Bound states of a network with two attractive vertices and two leads

The wires are BC, BD, BE, EF, GH, HI, HK of length 1; CE, DG, HJ of length 2; AB, IJ of length 3. Half-infinite leads start at A and J. A continuous ψ has the energy ∫ψ′² + Σαψ(vertex)², with α = −1 at B; α = −1/2 at I; α = 0 at E, F, H and K; α = 1 at D; α = 2 at A; α = 3 at C, G and J. Count the levels λ = −κ² below the continuum, and bound them.

Bounds on λ and κ are rounded outwards (lower ones down, upper ones up).

For given vertex values, named after the vertices, the least energy is approached with ψ linear on the wires and nearly constant on the leads:

7A²/3 + 7B²/3 + 9C²/2 + 5D²/2 + 5E²/2 + F² + 9G²/2 + 7H²/2 + 5I²/6 + 23J²/6 + K² − 2AB/3 − 2BC − 2BD − 2BE − CE − DG − 2EF − 2GH − 2HI − HJ − 2HK − 2IJ/3
= (7/3)(A − B/7)² + (F − E)² + (K − H)² + (9/2)(C − 2B/9 − E/9)² + (13/9)(E − 10B/13)² + (110/91)(B − 91D/110)² + (92/55)(D − 55G/184)² + (1601/368)(G − 368H/1601)² + (7269/3202)(H − 3202I/7269 − 1601J/7269)² + (5711/14538)(I − 8048J/5711)² + (16808/5711)J².

No square is negative, so nothing lies below zero.

Cutting every wire at its midpoint lowers all levels, and forcing ψ = 0 at a vertex's neighbours raises the lowest. Either way, each attractive vertex is left at the centre of a star, whose κ solves one equation.

vertex | cut star | pinned star
B | κ[3 tanh(κ/2) + tanh(3κ/2)] = 1, κ ≤ 0.616 | unbound: Σ1/ℓ = 10/3 ≥ 1
I | κ[tanh(κ/2) + tanh(3κ/2)] = 1/2, κ ≤ 0.538 | unbound: Σ1/ℓ = 4/3 ≥ 1/2

So the stars only exclude levels below −0.380.

With R the inverse of the zero-energy form's matrix, changing one α by −1/Rᵥᵥ makes that form singular, and a level passes through zero.

vertex | α | Rᵥᵥ | the count becomes
A | 2 | 0.4542 | 1 for α < about −0.202
B | −1 | 1.254 | 1 for α < about −1.80
C | 3 | 0.3495 | 1 for α < about 0.139
D | 1 | 715/1146 | 1 for α < −431/715 ≈ −0.603
E | 0 | 1.434 | 1 for α < about −0.697
F | 0 | 2.434 | 1 for α < about −0.411
G | 3 | 0.2919 | 1 for α < about −0.426
H | 0 | 1.175 | 1 for α < about −0.851
I | −1/2 | 3.220 | 1 for α < about −0.811
J | 3 | 0.33978 | 1 for α < about 0.0569
K | 0 | 2.175 | 1 for α < about −0.460